Raising a lower bound with cutting planes, one fixed square at a time: 4 electrons in 4 orbitals of the molecule [SiH3]CCCl with its Si–H5, Si–H6 and Si–H7 bonds stretched to 3.75 Å

The molecule C₂H₇ClSi (SMILES [SiH3]CCCl, with its heavy atoms numbered from the left), with its Si–H5, Si–H6 and Si–H7 bonds stretched from 1.46 to 3.75 Å. We keep 4 electrons in 4 localized RHF/cc-pVDZ orbitals, and freeze the other 46. Filled in the mean field: 1 = σ(H5–Si–H6), 2 = σ(H5–Si–H7). Empty: 3 = s(H5) + s(H6) + s(H7), 4 = p(Si).

Let a_p and b_p remove an up and a down electron from orbital p, and E_pq = a_p†a_q + b_p†b_q. Then H = Σ h_pq E_pq + ½ Σ (pq|rs) (E_pq E_rs − δ_qr E_ps) is defined by these rounded integrals, with h_pq = h_qp and (pq|rs) = (qp|rs) = (rs|pq). Any others are set to zero. That can drop small repulsion integrals. With that and the rounding, this H is only a model of the active space. Energies are in millihartree.
h11 = −802, h22 = −802, h33 = −808, h44 = −681, h12 = 1, h13 = 2, h14 = −18, h23 = 2, h24 = 18
(11|11) = 273, (11|22) = 156, (11|33) = 238, (11|44) = 177, (22|22) = 273, (22|33) = 238, (22|44) = 177, (33|33) = 277, (33|44) = 167, (44|44) = 327
(12|12) = 57, (13|13) = 137, (14|14) = 26, (23|23) = 137, (24|24) = 26, (34|34) = 29
(11|13) = −64, (11|14) = 31, (11|23) = 62, (11|34) = −40, (22|13) = 62, (22|23) = −64, (22|24) = −31, (22|34) = 40, (33|14) = 28, (33|24) = −28, (44|12) = −13, (44|13) = −13, (44|14) = −35, (44|23) = −13, (44|24) = 35
(12|13) = 62, (12|14) = −15, (12|23) = 62, (12|24) = 15, (13|14) = −34, (13|34) = 43, (14|24) = −16, (14|34) = −11, (23|24) = 34, (23|34) = −43, (24|34) = −11

E₀ is the lowest energy of this finite-basis H for 4 electrons with total spin 0. ⟨H⟩ is linear in the moments γ_pq = ⟨E_pq⟩ and Γ(pq|rs) = ⟨E_pq E_rs⟩ − δ_qr γ_ps, the spin-free one- and two-electron reduced density matrices (RDMs). As H is real, we can take the state to be real, with γ_pq = γ_qp and Γ(pq|rs) = Γ(rs|pq) = Γ(qp|sr). Minimizing ⟨H⟩ over all values of the moments that meet a chosen set of necessary conditions is a semidefinite program, and gives a lower bound (the variational 2-RDM method, or bootstrap).

Our operators are the excitations E_pq, the triplet excitations M_pq = √6 b_p†a_q, the singlet pairs S_pq = b_q a_p + b_p a_q, the triplet pairs T_pq = √6 a_q a_p, the hole pairs S† and T†, and c_p = √2 a_p and c†. The square roots only clear fractions. Averaging a state over all directions of its spin leaves γ and Γ unchanged, so we always do so, for trial states too. Then γ and Γ determine the averages of our operators' products, through ⟨a_p†a_q⟩ = γ_pq/2, ⟨a_p†b_r†b_s a_q⟩ = [2Γ(pq|rs) + Γ(ps|rq)]/6 and ⟨a_p†a_r†a_s a_q⟩ = [Γ(pq|rs) − Γ(ps|rq)]/6, and the same with a and b exchanged.

The N-representability conditions that we impose are:
- Sum rules, two for the number of electrons and one for the total spin: Σ γ_pp = 4, Σ_r Γ(pq|rr) = 3γ_pq and Σ_r Γ(pr|rq) = 0.
- The square O†O has ⟨O†O⟩ ≥ 0 for every real combination O of the operators in a chosen basis, so that their moment matrix ⟨A†B⟩ is positive semidefinite. It has a block for each type of operator, and the constant 1 counts as type E. Complete blocks give the P (S, T), Q (S†, T†) and G (E, M) conditions.

For a cubic operator O, the three-body terms cancel in the anticommutator {O†, O} = O†O + OO†, which we take as its square. So ⟨{O†, O}⟩ ≥ 0 is one more condition on the same moments (Erdahl). Cubic operators in the basis get blocks of their own, with entries ⟨{A†, B}⟩. The blocks Ec and Ma hold the products E_pq c_r (spin 1/2) and M_pq a_r (spin 3/2), and if complete they give the T2 condition. Sc and Ta hold S_pq c_r (spin 1/2) and T_pq a_r (spin 3/2), and give T1. Not all are independent, as S_pq c_r + S_qr c_p + S_rp c_q = 0.

This H is small enough to diagonalize, so we do that first. To make a trial state, we take the main kets of the exact lowest state, and optimize and round their amplitudes. This trial state, which we don't normalize, gives an upper bound. In its kets, pq creates the singlet pair a_p†b_q† + a_q†b_p†, and pp creates a_p†b_p†.
ψ = 200|11 22⟩ + 100|22 34⟩ − 99|11 34⟩ − 95|22 33⟩ − 83|11 33⟩ + 76|11 24⟩ − 73|24 33⟩ + 73|33 44⟩ + 65|12 33⟩ − 60|14 22⟩ + 60|14 33⟩ − 44|11 44⟩ − 41|12 44⟩ − 39|11 23⟩ − 37|22 44⟩ − 33|13 22⟩ + 23|23 44⟩ + 19|13 44⟩ + 15|13 24⟩
Its energy is U ≈ −2355.507, and its correlation energy, counted from its first ket, is 204. The orbitals hold 1.22, 1.24, 0.89 and 0.65 electrons. By the gap we mean U minus the lower bound, and by a gain or loss a rise or fall of the lower bound. We also use E₀ to judge our progress and decide when to stop.

We start with every linear and quadratic operator in the basis. The bound is then −2362.58.

Instead of enlarging the basis, we now add cutting planes: single conditions ⟨{O†, O}⟩ ≥ 0, in which O has up to 5 terms with fixed coefficients. The most violated cut on a few operators is the lowest eigenvector of their moment matrix at the minimizer. We also try 1 − θ times that matrix plus θ times the trial state's, which favours an O that nearly annihilates ψ. The eigenvectors are scaled and rounded to integers.

If the square averages to −v at the minimizer and to s in ψ, then moving the minimizer a fraction v/(v + s) of the way to ψ satisfies the cut. So its gain has the ceiling gap × v/(v + s). At each step we search the cubic operators for small sets that give a violated cut, and shortlist up to ten by cheap estimates that use ψ. We make their cuts for θ = 0, 0.5, 0.8 and 0.95, and discard any that the minimizer satisfies. We try the rest by solving again, and keep the best. Those that we show or work through are picked afterwards: the winner, and a random sample that favours cuts from the same set. Choices are made before rounding, and ties or very near ties are broken arbitrarily. Gains, losses and computed bounds follow from the rounded gaps, so a very small gain or loss shows as zero. Moments, matrix entries, weights and other diagnostics are each rounded from unrounded values, so they can disagree in the last digits, or show as zero when small. Numbers are computed in floating point unless they are called proved. Proved bounds are rounded outwards, and the windows between them come from the printed numbers, as do percentages. By the minimizer we mean the optimal moments, taken near their analytic centre if they aren't unique.

The dual solution is a certificate: it writes ⟨H⟩ as the bound plus nonnegative terms, such as weighted squares. A term's slack is its value in ψ, so the slacks add up to the gap and show where the bound, or ψ, falls short. In a tight certificate, an operator's square can therefore have a large weight only if the operator nearly annihilates ψ. A certificate's split into squares isn't unique, so squares that we quote in different places can come from different splits.

Step 1. The gap is 7.07. We try 16 cuts, and show 5.
The minimizer has Γ(11|33) = 0.54 (0.67 in ψ) and Γ(22|33) = 0.54 (0.77 in ψ). For A = S13c2 and B = S34c2,
⟨{A†, A}⟩ = 4 − 2γ11 − 2γ22 − 2γ33 + Γ(11|22) + 2Γ(11|33) + 2Γ(13|31) + Γ(22|33) = −0.11
⟨{A†, B}⟩ = −2γ14 + 2Γ(13|34) + Γ(14|22) + 2Γ(14|33) = −0.30, ⟨{B†, B}⟩ = 4 − 2γ22 − 2γ33 − 2γ44 + Γ(22|33) + Γ(22|44) + 2Γ(33|44) + 2Γ(34|43) = 1.18
In ψ, these entries are 0.194; −0.391, 1.16.
θ | O | ⟨{O†, O}⟩ | in ψ | ceiling | gain
0 | 4A + B | −3.0 | 1.1 | 5.2 | 0.68
0.5 | 3A + B | −1.6 | 0.56 | 5.2 | 0.57
0.8 | E12c3 + E21c3 − E31c2 − E32c1 + E34c4 | −0.89 | 0.76 | 3.8 | 0.57
0 | 3 M22a4 − M42a4 | −2.1 | 0.88 | 5.0 | 0.56
0.5 | 4 S12c3 − S44c3 | −3.9 | 2.2 | 4.5 | 0.55
We keep the square of 4 S13c2 + S34c2. To see why S13c2 and S34c2 go together, note that S13c2|13 22⟩ = S34c2|22 34⟩. These kets have amplitudes −33 and 100 in ψ, so they cancel in S13c2 + 0.33 S34c2. Its square averages to 0.062 in ψ, against 0.19 for S13c2 alone.

Step 2. The gap is 6.39. We try 17 cuts, and show 4.
Slack in each block or other part of the certificate, leaving out any that rounds to zero: E 1.3, M 0.5, S 2.9, S† 1.3, cuts 0.4.
The minimizer has Γ(22|33) = 0.57 (0.77 in ψ). For A = S23c1 and B = S34c1,
⟨{A†, A}⟩ = 4 − 2γ11 − 2γ22 − 2γ33 + Γ(11|22) + Γ(11|33) + 2Γ(22|33) + 2Γ(23|32) = −0.11
⟨{A†, B}⟩ = −2γ24 + Γ(11|24) + 2Γ(23|34) + 2Γ(24|33) = 0.37, ⟨{B†, B}⟩ = 4 − 2γ11 − 2γ33 − 2γ44 + Γ(11|33) + Γ(11|44) + 2Γ(33|44) + 2Γ(34|43) = 1.23
In ψ, these entries are 0.20; 0.386, 1.10.
θ | O | ⟨{O†, O}⟩ | in ψ | ceiling | gain
0 | 3A − B | −2.0 | 0.58 | 5.0 | 0.69
0.8 | 2 M33a4 − M22a4 − M32a3 | −1.2 | 0.62 | 4.2 | 0.42
0.95 | 2 M22a4 − M42a4 | −0.75 | 0.33 | 4.4 | 0.20
0.5 | 6 S33c1 + 3 S33c2 + 2 S22c1 | −14 | 2.1 | 5.6 | 0.24
We keep the square of 3 S23c1 − S34c1. Note that S23c1|11 23⟩ = S34c1|11 34⟩. These kets have amplitudes −39 and −99 in ψ, so they cancel in S23c1 − 0.39 S34c1. Its square averages to 0.065 in ψ, against 0.20 for S23c1 alone.

Step 3. The gap is 5.70. We try 24 cuts, and show 7.
Terms with most slack, taking at most one from each block: the square of S33 + 0.61 S22 + 0.61 S11 + 0.46 S14 + … with weight 19 has 2.3; the square of E33 + 0.71 E11 + 0.71 E22 − 2.44 + … with weight 34 has 1.3; the square of S23† + 0.88 S11† + 0.88 S13† + 0.86 S12† + … with weight 20 has 0.7.
The minimizer has Γ(22|33) = 0.63 (0.77 in ψ) and Γ(33|33) = 0.48 (0.59 in ψ). For A = S33c2, B = S11c2 and C = S33c1,
⟨{A†, A}⟩ = 8 − 4γ22 − 8γ33 + 4Γ(22|33) + 4Γ(33|33) = 0.713
⟨{A†, B}⟩ = 4Γ(13|13) = −1.734, ⟨{B†, B}⟩ = 8 − 8γ11 − 4γ22 + 4Γ(11|11) + 4Γ(11|22) = 3.33
⟨{A†, C}⟩ = −4γ12 + 4Γ(12|33) = −0.719, ⟨{B†, C}⟩ = −4Γ(13|23) = 0.615, ⟨{C†, C}⟩ = 8 − 4γ11 − 8γ33 + 4Γ(11|33) + 4Γ(33|33) = 0.77
In ψ, these entries are 1.3945; −1.661, 2.916; −1.188, 1.243, 1.065.
θ | O | ⟨{O†, O}⟩ | in ψ | ceiling | gain
0 | 5A + 2B + 2C | −10 | 3.8 | 4.1 | 0.19
0.5 | 3A + 2C + B | −3.7 | 0.48 | 5.0 | 0.24
0.8 | 4A + 3C + B | −5.8 | 0.47 | 5.3 | 0.20
0.95 | 9A + 8C + 2B | −26 | 1.7 | 5.4 | 0.15
0 | 2 M31a4 + M11a4 − M13a4 − M32a4 | −1.8 | 0.79 | 4.0 | 0.45
0.5 | 4 M22a4 + 4 M32a4 − 3 M31a4 − 2 M42a4 − M43a4 | −11 | 1.9 | 4.9 | 0.58
0 | 3 S33c1 + 3 S33c2 + S11c2 + S22c1 | −7.2 | 2.7 | 4.1 | 0.48
We keep the square of 4 M22a4 + 4 M32a4 − 3 M31a4 − 2 M42a4 − M43a4. Note that (M32a4)†|12 33⟩ = −(M31a4)†|22 33⟩. These kets have amplitudes 65 and −95 in ψ, so they cancel in the adjoint of M32a4 − 0.68 M31a4. Its square averages to 0.071 in ψ, against 0.80 for M32a4 alone.

Step 4. The gap is 5.12. We try 20 cuts, and show 7.
The minimizer has Γ(33|44) = 0.78 (0.63 in ψ) and γ33 = 0.84 (0.89 in ψ). For A = M31a4, B = M13a4 and C = M32a3,
⟨{A†, A}⟩ = 3γ33 − 2Γ(11|33) + Γ(11|44) − Γ(13|31) − Γ(14|41) − 2Γ(33|44) − Γ(34|43) = 0.50
⟨{A†, B}⟩ = −3Γ(13|13) = 1.32, ⟨{B†, B}⟩ = 3γ11 − 2Γ(11|33) − 2Γ(11|44) − Γ(13|31) − Γ(14|41) + Γ(33|44) − Γ(34|43) = 2.51
⟨{A†, C}⟩ = Γ(12|43) − Γ(13|42) = −0.25, ⟨{B†, C}⟩ = 2Γ(13|24) + Γ(14|23) = 0.31, ⟨{C†, C}⟩ = 3γ33 − Γ(22|33) − 2Γ(23|32) − 3Γ(33|33) = 0.91
In ψ, these entries are 1.046; 1.2454, 2.187; −0.17, 0.297, 0.81.
θ | O | ⟨{O†, O}⟩ | in ψ | ceiling | gain
0 | 4A − 2B + C | −5.4 | 3.8 | 3.0 | 0.08
0.5 | 5A − 3B + 2C | −10 | 4.7 | 3.5 | 0.08
0.95 | 6A − 4B + 3C | −13 | 6.9 | 3.3 | 0.06
0 | 2 M31a4 − M13a4 + M42a3 | −1.5 | 1.0 | 3.1 | 0.08
0.95 | 4 S13c4 − 4 S33c2 − 3 S11c2 | −5.8 | 5.0 | 2.75 | 0.03
0.95 | 5 S33c2 + 3 S11c2 + 2 S34c1 | −12 | 6.9 | 3.3 | 0.06
0.95 | 8 S44c1 + 7 S24c1 + 3 S11c4 + S14c3 − S22c4 | −19 | 6.6 | 3.8 | 0.18
We keep the square of 8 S44c1 + 7 S24c1 + 3 S11c4 + S14c3 − S22c4. Note that (S24c1)†|24 33⟩ = −(S44c1)†|22 33⟩. These kets have amplitudes −73 and −95 in ψ, so they cancel in the adjoint of S24c1 + 0.77 S44c1. Its square averages to 0.31 in ψ, against 0.74 for S24c1 alone.

Step 5. The gap is 4.94. We try 21 cuts, and show 5.
The minimizer has Γ(14|22) = −0.25 (−0.34 in ψ; coefficient 0 in ⟨H⟩) and γ14 = −0.193 (−0.164 in ψ; coefficient −36 in ⟨H⟩). For A = S14c2, B = S44c2, C = S11c4 and D = S33c4,
⟨{A†, A}⟩ = 4 − 2γ11 − 2γ22 − 2γ44 + Γ(11|22) + 2Γ(11|44) + 2Γ(14|41) + Γ(22|44) = 0.80
⟨{A†, B}⟩ = −4γ14 + 2Γ(14|22) + 4Γ(14|44) = 0.94, ⟨{B†, B}⟩ = 8 − 4γ22 − 8γ44 + 4Γ(22|44) + 4Γ(44|44) = 0.743
⟨{A†, C}⟩ = 2γ12 − 2Γ(11|12) + 2Γ(14|42) = −0.24, ⟨{B†, C}⟩ = −4Γ(12|14) = −0.46, ⟨{C†, C}⟩ = 8 − 8γ11 − 4γ44 + 4Γ(11|11) + 4Γ(11|44) = 1.49
⟨{A†, D}⟩ = −2Γ(13|23) = 0.40, ⟨{B†, D}⟩ = −4Γ(23|43) = −0.07, ⟨{C†, D}⟩ = 4Γ(13|13) = −1.33, ⟨{D†, D}⟩ = 8 − 8γ33 − 4γ44 + 4Γ(33|33) + 4Γ(33|44) = 3.45
In ψ, these entries are 0.577; 0.532, 0.808; −0.57, −0.75, 2.09; 0.62, 0.132, −1.66, 3.17.
θ | O | ⟨{O†, O}⟩ | in ψ | ceiling | gain
0 | 4A − 4B − C − D | −8.6 | 1.7 | 4.1 | 0.36
0.5 | 3A − 3B − C − D | −4.9 | 0.82 | 4.2 | 0.38
0 | 3 M11a3 − 3 M41a3 − M12a3 − M31a2 | −3.9 | 1.9 | 3.3 | 0.15
0 | S14c2 − S44c2 | −0.34 | 0.32 | 2.54 | 0.07
0.8 | 7 S33c1 − 6 S24c1 + 4 S22c1 − 3 S22c3 + 2 S33c4 | −24 | 4.6 | 4.1 | 0.09
We keep the square of 3 S14c2 − 3 S44c2 − S11c4 − S33c4. Note that (S14c2)†|14 33⟩ = −(S44c2)†|11 33⟩. These kets have amplitudes 60 and −83 in ψ, so they cancel in the adjoint of S14c2 − 0.72 S44c2. Its square averages to 0.23 in ψ, against 0.58 for S14c2 alone.

Step 6. The gap is 4.56. We try 18 cuts, and show 5.
Slack by part: E 0.74, S 1.77, S† 0.83, T 0.08, T† 0.08, cuts 1.06.
The minimizer has Γ(23|23) = −0.53 (−0.33 in ψ; coefficient 137 in ⟨H⟩). For A = S33c1, B = S22c1 and C = S22c4,
⟨{A†, A}⟩ = 8 − 4γ11 − 8γ33 + 4Γ(11|33) + 4Γ(33|33) = 0.87
⟨{A†, B}⟩ = 4Γ(23|23) = −2.12, ⟨{B†, B}⟩ = 8 − 4γ11 − 8γ22 + 4Γ(11|22) + 4Γ(22|22) = 3.90
⟨{A†, C}⟩ = 0, ⟨{B†, C}⟩ = −4γ14 + 4Γ(14|22) = −1.09, ⟨{C†, C}⟩ = 8 − 8γ22 − 4γ44 + 4Γ(22|22) + 4Γ(22|44) = 1.80
In ψ, these entries are 1.07; −1.32, 2.69; 0, −0.72, 1.76.
θ | O | ⟨{O†, O}⟩ | in ψ | ceiling | gain
0 | 3A + 2B + C | −4.6 | 3.4 | 2.62 | 0.21
0.95 | 6 M41a3 + 3 M21a3 − 3 M43a4 − 2 M31a2 + M12a4 | −17 | 2.4 | 4.0 | 0.43
0.8 | 6 M32a4 − 4 M23a4 − 3 M31a3 − 2 M21a3 | −19 | 3.1 | 3.9 | 0.15
0 | 3 S44c2 − 2 S22c4 − S11c3 − S14c2 − S33c4 | −6.4 | 1.6 | 3.6 | 0.32
0.95 | 7 S33c1 + 4 S22c1 − 4 S34c2 + 3 S22c4 | −29 | 2.6 | 4.2 | 0.09
We keep the square of 6 M41a3 + 3 M21a3 − 3 M43a4 − 2 M31a2 + M12a4.

Step 7. The gap is 4.13. We try 16 cuts, and show 6.
Terms with most slack: the square of S33 − 0.67 S24 + 0.67 S22 + 0.59 S11 + … with weight 13 has 1.1; the square of E13 + 0.92 E23 + 0.77 E22 − 2.24 + … with weight 4.8 has 0.5; the square of S13† + 0.93 S22† + 0.83 S11† + 0.81 S33† + … with weight 17 has 0.5.
The minimizer has Γ(23|33) = 0.04 (0.17 in ψ; coefficient 0 in ⟨H⟩) and Γ(22|33) = 0.60 (0.77 in ψ). For A = S23c1, B = S33c1 and C = S34c1,
⟨{A†, A}⟩ = 4 − 2γ11 − 2γ22 − 2γ33 + Γ(11|22) + Γ(11|33) + 2Γ(22|33) + 2Γ(23|32) = 0.137
⟨{A†, B}⟩ = −4γ23 + 2Γ(11|23) + 4Γ(23|33) = −0.14, ⟨{B†, B}⟩ = 8 − 4γ11 − 8γ33 + 4Γ(11|33) + 4Γ(33|33) = 0.98
⟨{A†, C}⟩ = −2γ24 + Γ(11|24) + 2Γ(23|34) + 2Γ(24|33) = 0.444, ⟨{B†, C}⟩ = −4γ34 + 2Γ(11|34) + 4Γ(33|34) = 0.52, ⟨{C†, C}⟩ = 4 − 2γ11 − 2γ33 − 2γ44 + Γ(11|33) + Γ(11|44) + 2Γ(33|44) + 2Γ(34|43) = 1.43
In ψ, these entries are 0.20; 0.23, 1.07; 0.386, 0.48, 1.10.
θ | O | ⟨{O†, O}⟩ | in ψ | ceiling | gain
0 | 5A + 2B − 2C | −2.8 | 6.7 | 1.22 | 0.13
0.5 | 5A − 2C + B | −2.2 | 3.1 | 1.71 | 0.22
0.5 | 2 M11a4 + M21a3 − M21a4 − M31a3 + M31a4 | −0.90 | 1.0 | 1.96 | 0.12
0 | 3 M31a4 + 3 M32a4 − 3 M33a4 − 2 M13a4 − 2 M23a4 | −8.0 | 4.7 | 2.60 | 0.18
0.8 | 4 S33c1 − 3 S11c2 + 3 S22c1 − 3 S33c2 − 2 S13c2 | −6.4 | 1.6 | 3.3 | 0.14
0.95 | 11 S13c2 − 9 S23c1 + 5 S34c1 + 5 S34c2 + S33c2 | −35 | 3.8 | 3.7 | 0.46
We keep the square of 11 S13c2 − 9 S23c1 + 5 S34c1 + 5 S34c2 + S33c2.

Step 8. The gap is 3.67. We try 15 cuts, and show 5.
The minimizer has Γ(22|33) = 0.56 (0.77 in ψ) and Γ(13|22) = −0.31 (−0.21 in ψ; coefficient 124 in ⟨H⟩). For A = S13c2, B = S33c2, C = S11c2 and D = S22c1,
⟨{A†, A}⟩ = 4 − 2γ11 − 2γ22 − 2γ33 + Γ(11|22) + 2Γ(11|33) + 2Γ(13|31) + Γ(22|33) = 0.04
⟨{A†, B}⟩ = −4γ13 + 2Γ(13|22) + 4Γ(13|33) = −0.08, ⟨{B†, B}⟩ = 8 − 4γ22 − 8γ33 + 4Γ(22|33) + 4Γ(33|33) = 0.69
⟨{A†, C}⟩ = −4γ13 + 4Γ(11|13) + 2Γ(13|22) = −0.36, ⟨{B†, C}⟩ = 4Γ(13|13) = −1.39, ⟨{C†, C}⟩ = 8 − 8γ11 − 4γ22 + 4Γ(11|11) + 4Γ(11|22) = 3.28
⟨{A†, D}⟩ = 2γ23 − 2Γ(11|23) − 2Γ(12|31) − 2Γ(22|23) = 0.15, ⟨{B†, D}⟩ = −4Γ(13|23) = 0.70, ⟨{C†, D}⟩ = 4γ12 − 4Γ(11|12) − 4Γ(12|22) = −0.28, ⟨{D†, D}⟩ = 8 − 4γ11 − 8γ22 + 4Γ(11|22) + 4Γ(22|22) = 3.60
In ψ, these entries are 0.194; 0.173, 1.394; −0.20, −1.66, 2.916; 0.22, 1.243, −0.36, 2.69.
θ | O | ⟨{O†, O}⟩ | in ψ | ceiling | gain
0 | 4A + 4B + 2C − D | −7.8 | 5.3 | 2.19 | 0.26
0.8 | 9B + 5C + 5A − 3D | −13 | 8.1 | 2.26 | 0.05
0 | 3 M11a4 + 3 M31a4 − 2 M11a3 − 2 M13a4 + M41a2 | −6.2 | 5.4 | 1.96 | 0.30
0 | 3 M31a4 + 3 M32a4 − 3 M33a4 − 2 M13a4 − 2 M23a4 | −9.2 | 4.7 | 2.43 | 0.31
0.5 | 4 S13c2 − 4 S33c1 + 4 S33c2 + 3 S11c2 − 3 S22c1 | −19 | 6.7 | 2.71 | 0.35
We keep the square of 4 S13c2 − 4 S33c1 + 4 S33c2 + 3 S11c2 − 3 S22c1.

Step 9. The gap is 3.32. We try 21 cuts, and show 7.
Slack by part: E 0.32, M 0.02, S 1.13, S† 0.63, cuts 1.22.
The minimizer has Γ(23|23) = −0.52 (−0.33 in ψ; coefficient 137 in ⟨H⟩). For A = M32a4, B = M23a4, C = M31a4, D = M41a3 and F = M31a2,
⟨{A†, A}⟩ = 3γ33 − 2Γ(22|33) + Γ(22|44) − Γ(23|32) − Γ(24|42) − 2Γ(33|44) − Γ(34|43) = 1.0934
⟨{A†, B}⟩ = −3Γ(23|23) = 1.54753, ⟨{B†, B}⟩ = 3γ22 − 2Γ(22|33) − 2Γ(22|44) − Γ(23|32) − Γ(24|42) + Γ(33|44) − Γ(34|43) = 2.3837
⟨{A†, C}⟩ = −2Γ(12|33) + Γ(12|44) − Γ(13|32) − Γ(14|42) = 0.5998, ⟨{B†, C}⟩ = −3Γ(13|23) = 0.5709, ⟨{C†, C}⟩ = 3γ33 − 2Γ(11|33) + Γ(11|44) − Γ(13|31) − Γ(14|41) − 2Γ(33|44) − Γ(34|43) = 0.6217
⟨{A†, D}⟩ = 0, ⟨{B†, D}⟩ = 3Γ(14|24) = 0.4672, ⟨{C†, D}⟩ = −3Γ(34|34) = −0.0314, ⟨{D†, D}⟩ = 3γ44 + Γ(11|33) − 2Γ(11|44) − Γ(13|31) − Γ(14|41) − 2Γ(33|44) − Γ(34|43) = 0.5498
⟨{A†, F}⟩ = Γ(12|24) + Γ(13|34) − Γ(14|22) + 2Γ(14|33) = 0.235, ⟨{B†, F}⟩ = 0, ⟨{C†, F}⟩ = Γ(11|24) − Γ(12|41) − Γ(23|34) − 2Γ(24|33) = −0.257, ⟨{D†, F}⟩ = −3Γ(23|43) = −0.0837, ⟨{F†, F}⟩ = 3γ33 + Γ(11|22) − 2Γ(11|33) − Γ(12|21) − Γ(13|31) − 2Γ(22|33) − Γ(23|32) = 2.526
In ψ, these entries are 0.799; 0.991, 2.018; 0.891, 0.932, 1.046; 0, 0.54, −0.07, 0.606; 0.05, 0, 0.15, 0.10, 2.38.
θ | O | ⟨{O†, O}⟩ | in ψ | ceiling | gain
0 | 7A − 4B − 3C + 3D − F | −8.3 | 6.0 | 1.93 | 0.07
0.5 | 9A − 5B + 4D − 3C − F | −13 | 6.6 | 2.20 | 0.06
0.8 | 19A − 9C − 8B + 6D − F | −27 | 10 | 2.42 | 0.02
0.5 | 4 M41a3 − 3 M11a3 + 2 M21a3 − M41a4 | −2.4 | 2.0 | 1.81 | 0.11
0 | 4 M31a4 + 3 M11a4 − 3 M13a4 − 3 M43a4 − 2 M12a4 | −6.4 | 5.5 | 1.79 | 0.10
0.8 | 7 S12c3 + 4 S11c3 − 3 S33c2 − 2 S11c4 − 2 S44c3 | −10 | 4.6 | 2.27 | 0.10
0 | 7 S23c1 + 4 S22c4 + 4 S33c4 + 3 S11c4 | −9.4 | 7.0 | 1.90 | 0.07
We keep the square of 4 M41a3 − 3 M11a3 + 2 M21a3 − M41a4.

Step 10. The gap is 3.21. We try 16 cuts, and show 5.
The minimizer has Γ(13|31) = −0.38 (−0.30 in ψ; coefficient 137 in ⟨H⟩) and Γ(22|33) = 0.64 (0.77 in ψ). For A = S13c2 and B = S24c3,
⟨{A†, A}⟩ = 4 − 2γ11 − 2γ22 − 2γ33 + Γ(11|22) + 2Γ(11|33) + 2Γ(13|31) + Γ(22|33) = 0.031
⟨{A†, B}⟩ = γ14 − Γ(12|24) − Γ(13|34) − Γ(14|22) − Γ(14|33) = 0.225, ⟨{B†, B}⟩ = 4 − 2γ22 − 2γ33 − 2γ44 + Γ(22|33) + 2Γ(22|44) + 2Γ(24|42) + Γ(33|44) = 0.58
In ψ, these entries are 0.194; 0.325, 0.848.
θ | O | ⟨{O†, O}⟩ | in ψ | ceiling | gain
0 | 3A − B | −0.49 | 0.64 | 1.39 | 0.03
0.95 | 5A − 2B | −1.4 | 1.7 | 1.45 | 0.03
0 | 5 M31a4 + 4 M11a4 − 4 M13a4 + 3 M11a2 − 3 M43a4 | −8.9 | 6.6 | 1.84 | 0.13
0 | 4 M31a4 − 3 M13a4 − 3 M43a4 + M11a2 | −3.2 | 2.3 | 1.87 | 0.05
0.5 | 4 S33c1 + 2 S22c1 + 2 S33c2 + 2 S44c2 + S34c2 | −2.7 | 1.7 | 1.97 | 0.06
We keep the square of 5 M31a4 + 4 M11a4 − 4 M13a4 + 3 M11a2 − 3 M43a4.

Step 11. The gap is 3.08. We try 18 cuts, and show 9.
The minimizer has Γ(23|23) = −0.41 (−0.33 in ψ; coefficient 137 in ⟨H⟩) and Γ(33|33) = 0.52 (0.59 in ψ). For A = S33c1, B = S13c2, C = S14c2, D = S22c1 and F = S22c3,
⟨{A†, A}⟩ = 8 − 4γ11 − 8γ33 + 4Γ(11|33) + 4Γ(33|33) = 1.064
⟨{A†, B}⟩ = 2γ23 + 2Γ(12|31) − 2Γ(23|33) = −0.197, ⟨{B†, B}⟩ = 4 − 2γ11 − 2γ22 − 2γ33 + Γ(11|22) + 2Γ(11|33) + 2Γ(13|31) + Γ(22|33) = 0.122
⟨{A†, C}⟩ = −2Γ(23|43) = 0.036, ⟨{B†, C}⟩ = −2γ34 + 2Γ(11|34) + 2Γ(13|41) + Γ(22|34) = 0.068, ⟨{C†, C}⟩ = 4 − 2γ11 − 2γ22 − 2γ44 + Γ(11|22) + 2Γ(11|44) + 2Γ(14|41) + Γ(22|44) = 0.57
⟨{A†, D}⟩ = 4Γ(23|23) = −1.635, ⟨{B†, D}⟩ = 2γ23 − 2Γ(11|23) − 2Γ(12|31) − 2Γ(22|23) = 0.24, ⟨{C†, D}⟩ = 2γ24 − 2Γ(11|24) − 2Γ(12|41) − 2Γ(22|24) = −0.563, ⟨{D†, D}⟩ = 8 − 4γ11 − 8γ22 + 4Γ(11|22) + 4Γ(22|22) = 2.98
⟨{A†, F}⟩ = −4Γ(12|32) = 0.76, ⟨{B†, F}⟩ = 2γ12 − 2Γ(12|22) − 2Γ(12|33) − 2Γ(13|32) = 0.217, ⟨{C†, F}⟩ = −2Γ(12|43) − 2Γ(13|42) = 0.384, ⟨{D†, F}⟩ = −4γ13 + 4Γ(13|22) = −0.66, ⟨{F†, F}⟩ = 8 − 8γ22 − 4γ33 + 4Γ(22|22) + 4Γ(22|33) = 1.564
In ψ, these entries are 1.065; −0.158, 0.194; 0.066, 0.157, 0.577; −1.321, 0.22, −0.65, 2.69; 0.767, 0.3047, 0.412, −0.795, 1.606.
θ | O | ⟨{O†, O}⟩ | in ψ | ceiling | gain
0 | 2A + B + C + D − F | −1.1 | 0.22 | 2.57 | 0.03
0.5 | 9A + 6B + 5C + 4D − 4F | −25 | 3.3 | 2.72 | 0.02
0.8 | 8A + 7B − 5F + 4C + 3D | −20 | 1.5 | 2.87 | 0.02
0.95 | 17B + 12A − 8F + 3C + 3D | −45 | 1.8 | 3.0 | 0.01
0.5 | 5 M32a4 − 3 M23a4 + 3 M41a3 + 2 M11a2 − 2 M21a4 | −3.7 | 3.6 | 1.56 | 0.02
0 | 7 M42a3 − 4 M32a3 + 4 M43a4 − 2 M12a3 − 2 M23a4 | −8.0 | 2.9 | 2.26 | 0.02
0 | 5 M32a4 − 3 M23a4 + 3 M41a3 − M21a4 | −2.6 | 3.5 | 1.31 | 0.03
0.8 | 11 S23c1 + 9 S33c2 − 5 S11c3 + 3 S11c2 + 2 S44c1 | −28 | 1.2 | 3.0 | 0.01
0.5 | 5 S33c1 + 4 S14c2 + 3 S22c1 − 2 S22c3 | −5.8 | 1.5 | 2.45 | 0.01
We keep the square of 5 M32a4 − 3 M23a4 + 3 M41a3 − M21a4.

Steps 12 to 17, showing only what we keep:
step | gap | θ | O | ⟨{O†, O}⟩ | in ψ | ceiling | gain
12 | 3.05 | 0.5 | 7 M11a4 + 5 M31a4 + 4 M41a4 − 3 M32a4 − 2 M41a3 | −4.8 | 3.2 | 1.83 | 0.04
13 | 3.01 | 0.5 | 3 S12c3 − 3 S44c1 + 2 S14c2 + 2 S34c1 − S33c1 | −2.3 | 1.1 | 2.04 | 0.05
14 | 2.958 | 0.5 | 7 S44c2 − 5 S14c2 − 3 S22c4 − 2 S24c3 + S11c4 | −5.2 | 4.2 | 1.64 | 0.083
15 | 2.875 | 0.95 | 19 M33a4 + 8 M31a3 − 6 M32a4 + 5 M23a4 + 3 M42a4 | −25 | 3.8 | 2.50 | 0.126
16 | 2.749 | 0.5 | 6 M33a4 − 4 M31a4 + 3 M13a4 − 3 M32a3 | −6.0 | 3.0 | 1.83 | 0.110
17 | 2.639 | 0 | 5 M22a4 + 3 M32a4 − 3 M33a4 − 3 M42a4 − 2 M31a4 | −4.3 | 2.5 | 1.67 | 0.151

With 17 cuts, the bound is −2357.995 and the gap is 2.488. We stop here to keep the program small. These are the cuts' weights in the final certificate, and what each is now worth:
step | gain when added | weight now | loss if removed now
1 | 0.68 | 0 | 0.000
2 | 0.69 | 0 | 0.000
3 | 0.58 | 0 | 0.000
4 | 0.18 | 0.041 | 0.442
5 | 0.38 | 0.10 | 0.113
6 | 0.43 | 0 | 0.000
7 | 0.46 | 0 | 0.000
8 | 0.35 | 0.0074 | 0.012
9 | 0.11 | 0 | 0.000
10 | 0.13 | 0.012 | 0.016
11 | 0.03 | 0 | 0.000
12 | 0.04 | 0.064 | 0.350
13 | 0.05 | 0.0020 | 0.001
14 | 0.083 | 0.056 | 0.266
15 | 0.126 | 0.021 | 0.282
16 | 0.110 | 0.035 | 0.127
17 | 0.151 | 0.068 | 0.151
Putting the cuts' terms into the basis instead (37 more operators), so that the solver can choose the coefficients, leaves a gap of 0.093.

For comparison, we can always take the most violated cut that we find, with θ = 0. To offset the factors √6, we divide the violations in blocks Ma and Ta by 1.5 before comparing them. That gives these cuts and gaps: 4 S44c2 + 2 S34c2 + S11c4 − S14c2 − S22c4 → 6.66; 3 S14c2 − 3 S24c1 − 3 S44c1 − 2 S44c2 + S44c3 → 6.29; 2 S33c2 + S11c2 + S44c1 → 6.03; 3 S13c2 − 2 S12c3 − S22c3 + S34c2 → 5.71; 5 S33c1 − 2 S12c3 + 2 S22c1 − S22c3 + S33c2 → 5.39; 2 S13c2 − 2 S23c1 + S33c2 + S34c1 + S34c2 → 4.84; 2 S13c2 − 2 S23c1 − 2 S33c2 − S11c2 → 4.58; 7 S33c2 + 4 S11c2 + 3 S44c1 + 2 S33c1 → 4.48; 4 S24c1 + 4 S44c1 + 2 S11c4 + 2 S44c2 − S22c4 → 4.37; 5 S44c1 − 2 S14c2 + 2 S24c1 − 2 S34c1 + S11c4 → 4.20. After as many cuts, the search above had 3.08.

Completing every cubic block would leave a gap of 0.041.

The sum-of-squares certificate for the conditions that we chose, rounded to rational numbers and verified in exact arithmetic, proves E₀ ≥ −2357.996.

With the trial state, we have proved −2357.996 ≤ E₀ ≤ −2355.506, a window of 2.490, or 1.2% of ψ's correlation energy. Our earlier diagonalization gave E₀ ≈ −2355.544, so the lower bound is off by 2.452 and the upper by 0.038.